Ground state of 7 particles with the Coulomb repulsion 1/r on an oblate spheroid

7 identical classical particles lie on the spheroid ρ² + (z/0.25)² = 1 (ρ is the distance from the z axis). Each of the 21 pairs adds v = 1/r, with r the straight-line distance. Enclose the lowest energy E₀ over all configurations.

Bounds are rounded outwards (lower ones down, upper ones up). Gaps come from the printed bounds.

The tangent in r² at r = 1.53 gives v ≥ 0.98039 − 0.13961r² (rounded outwards). All points lie in a ball of squared radius 1, so Σ_pairs r² ≤ 49, and E₀ ≥ 13.74. A regular 7-gon at ρ = 1 has the distances 0.868, 1.564, 1.95. Unrounded, they give v = 1.152382, 0.6395240, 0.5128584, so E₀ ≤ 16.13336.

The best of 600 numerical descents (point group D7h), with its particles grouped by place on the meridian, and with distances and energies from the unrounded positions:
particles | ρ | z | azimuths φ (°) | nearest r | Σv within
7 | 1 | 0 | 0 51 103 154 206 257 309 | 0.868 | 16.133354
The total, verified and rounded up, gives E₀ ≤ 16.13336.

Let K(x, x′) = Σ_m K_m(s, s′) cos m(φ − φ′), s being the place on the meridian. If each K_m is a positive semidefinite form in a few functions of s, then Σ_ij K, with i = j included, is a sum of squares. Subtracting it and sharing the one-body terms among the pairs gives E₀ ≥ 21 min [v − 2K(x, x′) + W(x) + W(x′)] with W = −K(x, x)/6. With functions adapted to the trial configuration above, a semidefinite program picks K at sampled positions, and the minimum is then bounded rigorously on small cells that cover all positions. Its dual, the relaxed optimum, is a pair distribution that no configuration need have. The table gives its (uncertified) particle count and mean z. Gaps are relative to 7a|v′(a)| = 8.06, with a = 0.868 the median nearest distance.
functions for m = 0, 1, … | relaxed optimum | lower bound | gap | seconds
2 1 1 | 7 at ≈0 | 15.141 | 12% | 5.0
4 1 1 1 | 7 at ≈0 | 15.784 | 4.3% | 6.8
5 3 2 1 1 1 | 7 at ≈0 | 16.13254 | 0.010% | 8.5

A harmonic costs nothing on a thin ring where its own sum vanishes. On the trial's largest row, the unrounded angles give Σ_ij cos m(φ − φ′) = 0 for m = 1 to 5. Most of the best kernel's gap of 0.00082 is lost in passing from sampled positions to whole cells.

In all, 16.13254 ≤ E₀ ≤ 16.13336, a gap of 0.010% against the tangent's 30%.